Testing a local energy checked on a grid for a well with an algebraic tail in two dimensions

(a) A particle in two dimensions has H = −∇² + V with V = −36/(1 + r²)² − 1/(1 + r²)³ (ħ²/2m = 1). E₀ is its lowest energy. The ground state has no node, so work among radial states. Here ∇²ψ = ψ″ + ψ′/r, with weight r. Put y = 1/(1 + r²) ∈ (0, 1], so that y′ = −2ry², r² = 1/y − 1 and V = −36y² − y³. Let C be the least value of Hξ/ξ at y = 1/4, 1/2 and 1, where ξ > 0 has −ξ′/ξ = r(5y + 4y²). Prove or refute the claim E₀ ≥ C.
(b) A particle in two dimensions has H = −∇² + V with V = −36/(1 + r²)² − 1/(1 + r²)³ (ħ²/2m = 1). E₀ is its lowest energy with angular momentum ℓ = 1. Writing ψ = re^(iθ)f(r) makes f a radial function in 4 dimensions, with ∇²f = f″ + 3f′/r and weight r³. Put y = 1/(1 + r²) ∈ (0, 1], so that y′ = −2ry², r² = 1/y − 1 and V = −36y² − y³. Let C be the least value of Hξ/ξ at y = 1/4, 1/2 and 1, where ξ > 0 stands for f and has −ξ′/ξ = r(5y + 2y²). Prove or refute the claim E₀ ≥ C.
(c) A particle in two dimensions has H = −∇² + V with V = −36/(1 + r²)² − 1/(1 + r²)³ (ħ²/2m = 1). E₀ is its lowest energy with angular momentum ℓ = 2. Writing ψ = r²e^(2iθ)f(r) makes f a radial function in 6 dimensions, with ∇²f = f″ + 5f′/r and weight r⁵. Put y = 1/(1 + r²) ∈ (0, 1], so that y′ = −2ry², r² = 1/y − 1 and V = −36y² − y³. Let C be the least value of Hξ/ξ at y = 1/4, 1/2 and 1, where ξ > 0 stands for f and has −ξ′/ξ = r(6y − y²/3). Prove or refute the claim E₀ ≥ C.

Bounds are rounded outwards (lower ones down, upper ones up). Gaps and percentages come from the rounded numbers as printed.

(a) The local energy is −36y² − y³ + (2y² + 16y³) − (25y + 15y² − 24y³ − 16y⁴) = −25y − 49y² + 39y³ + 16y⁴, with the values
  y = 1/4: −25/4 − 49/16 + 39/64 + 1/16 = −553/64
  y = 1/2: −25/2 − 49/4 + 39/8 + 1 = −151/8
  y = 1: −25 − 49 + 39 + 16 = −19
so C = −19. But at y = 2/3 it is −50/3 − 196/9 + 104/9 + 256/81 = −1922/81, which is lower, so Barta's inequality with ξ does not give C.

The state ψ = y^a has ⟨yⁿ⁺¹⟩/⟨yⁿ⟩ = (2a + n − 1)/(2a + n), and kinetic energy 2a(2a − 1)/(2a + 1). So ⟨H⟩ = 2a(2a − 1)/(2a + 1) − 36(2a − 1)/(2a + 1) − (2a − 1)/(2(a + 1)), which has a minimum near a = 3.87, and a = 4 gives E₀ ≤ 56/9 − 28 − 7/10 = −2023/90 < −22.477. That is less than C, so the claim is false.

A valid lower bound. For real W(r), integrating ‖ψ′ + Wψ‖² by parts gives H = A†A + U, with A = d/dr + W and U = V + div W − W², where div W = W′ + W/r. As A†A ≥ 0, E₀ ≥ inf U, and a number lies under U if the difference can be written with no negative term. With W = ary, U = −a²y + (a² + 2a − 36)y² − y³, and inf U is largest near a = 7.27. For W = 22ry/3,
  div W = 44y²/3 and W² = 484y/9 − 484y²/9
  U = −484y/9 + 292y²/9 − y³
  U + 275/12 = 275/12 − 484y/9 + 292y²/9 − y³ = (y − 2/3)²(120/77 − y) + (20480/693)(y − 111/128)² ≥ 0
so E₀ ≥ −275/12 > −22.917.

So −22.917 ≤ E₀ ≤ −22.477, a gap of 3.0% of the zero-point energy (14.5). Numerically (uncertified) E₀ ≈ −22.4996. On the same scale the lower bound misses it by 2.9%, and the upper by 0.16%. C = −19 lies above the numerical E₀ by 24% of that scale.

(b) The local energy is −36y² − y³ + (10y + 10y² + 8y³) − (25y − 5y² − 16y³ − 4y⁴) = −15y − 21y² + 23y³ + 4y⁴, with the values
  y = 1/4: −15/4 − 21/16 + 23/64 + 1/64 = −75/16
  y = 1/2: −15/2 − 21/4 + 23/8 + 1/4 = −77/8
  y = 1: −15 − 21 + 23 + 4 = −9
so C = −77/8 = −9.625. But at y = 2/3 it is −10 − 28/3 + 184/27 + 64/81 = −950/81, which is lower, so Barta's inequality with ξ does not give C.

The state f = y^a has ⟨yⁿ⁺¹⟩/⟨yⁿ⟩ = (2a + n − 2)/(2a + n), and kinetic energy 8a(a − 1)/(2a + 1). So ⟨H⟩ = 8a(a − 1)/(2a + 1) − 36(a − 1)(2a − 1)/(a(2a + 1)) − (a − 1)(2a − 1)/((a + 1)(2a + 1)), which has a minimum near a = 3.56, and a = 7/2 gives E₀ ≤ 35/4 − 135/7 − 5/12 = −230/21 < −10.952. That is less than C, so the claim is false.

A valid lower bound. For real W(r), integrating ‖f′ + Wf‖² by parts gives H = A†A + U, with A = d/dr + W and U = V + div W − W², where div W = W′ + 3W/r. With W = r(ay + by²), U = (2a − a²)y + (a² − 2ab + 2a − 36)y² + (2ab − b² + 4b − 1)y³ + b²y⁴, and inf U is largest near a = 7.82 and b = −1.36. For W = r(39y/5 − 4y²/3),
  div W = 78y/5 + 78y²/5 − 16y³/3 and W² = 1521y/25 − 2041y²/25 + 1016y³/45 − 16y⁴/9
  U = −1131y/25 + 1531y²/25 − 1301y³/45 + 16y⁴/9
  U + 67/6 = (y − 2/3)²[(1 − y)(3343/135 − 16y/9) + 202/675] + (113/4050 − 169y/6075) ≥ 0
so E₀ ≥ −67/6 > −11.167.

So −11.167 ≤ E₀ ≤ −10.952, a gap of 2.0% of the binding energy. Numerically (uncertified) E₀ ≈ −10.9878. On the same scale the lower bound misses it by 1.6%, and the upper by 0.33%. C = −9.625 lies above the numerical E₀ by 12% of that scale.

(c) The local energy is −36y² − y³ + (24y + 34y²/3 − 4y³/3) − (36y − 40y² + 37y³/9 − y⁴/9) = −12y + 46y²/3 − 58y³/9 + y⁴/9, with the values
  y = 1/4: −3 + 23/24 − 29/288 + 1/2304 = −1645/768
  y = 1/2: −6 + 23/6 − 29/36 + 1/144 = −427/144
  y = 1: −12 + 46/3 − 58/9 + 1/9 = −3
so C = −3. But at y = 2/3 it is −8 + 184/27 − 464/243 + 16/729 = −2240/729, which is lower, so Barta's inequality with ξ does not give C.

For real W(r), integrating ‖f′ + Wf‖² by parts gives H = A†A + U, with A = d/dr + W and U = V + div W − W², where div W = W′ + 5W/r. With W = r(ay + by²), U = (4a − a²)y + (a² − 2ab + 2a + 2b − 36)y² + (2ab − b² + 4b − 1)y³ + b²y⁴, and inf U is largest near a = 6.35 and b = −0.675. For W = r(101y/16 − 5y²/8),
  div W = 101y/4 + 91y²/8 − 5y³/2 and W² = 10201y/256 − 12221y²/256 + 265y³/32 − 25y⁴/64
  U = −3737y/256 + 5917y²/256 − 377y³/32 + 25y⁴/64
  U + 119/40 = (y − 1/2)²(1 − y)(11 − 25y/64) + (5/8)(y − 3/5)² ≥ 0
so E₀ ≥ −119/40 = −2.975. That exceeds C, so the claim is true here.

Upper bound. The mean energy of any trial state is at least E₀. The state f = y^a has ⟨yⁿ⁺¹⟩/⟨yⁿ⟩ = (2a + n − 3)/(2a + n), and kinetic energy 6a(2a − 3)/(2a + 1). So ⟨H⟩ = 6a(2a − 3)/(2a + 1) − 36(a − 1)(2a − 3)/(a(2a + 1)) − (a − 1)(2a − 1)(2a − 3)/(2a(a + 1)(2a + 1)), which has a minimum near a = 3.11, and a = 3 gives E₀ ≤ 54/7 − 72/7 − 5/28 = −11/4 = −2.75.

A more flexible state does better. Take f = (1 − y/2)φ with φ = y^(7/2), so that f′/φ = r(9y²/2 − 7y). Averaging over the normalized φ², ⟨yⁿ⁺¹⟩/⟨yⁿ⟩ = (n + 4)/(n + 7), so ⟨y⟩ = 4/7, ⟨y²⟩ = 5/14, ⟨y³⟩ = 5/21, ⟨y⁴⟩ = 1/6 and ⟨y⁵⟩ = 4/33. Then
  norm = ⟨1 − y + y²/4⟩ = 1 − 4/7 + 5/56 = 29/56
  kinetic = ⟨49y − 112y² + 333y³/4 − 81y⁴/4⟩ = 28 − 40 + 555/28 − 27/8 = 249/56
  potential = ⟨−36y² + 35y³ − 8y⁴ − y⁵/4⟩ = −90/7 + 25/3 − 4/3 − 1/33 = −1360/231
and E₀ ≤ (249/56 − 1360/231)/(29/56) = −2663/957 < −2.782.

So −2.975 ≤ E₀ ≤ −2.782, a gap of 6.9% of the binding energy. Numerically (uncertified) E₀ ≈ −2.7925. On the same scale the lower bound misses it by 6.5%, and the upper bounds −2.750 and −2.782 by 1.5% and 0.38%. C = −3 lies below the numerical E₀ by 7.4% of that scale.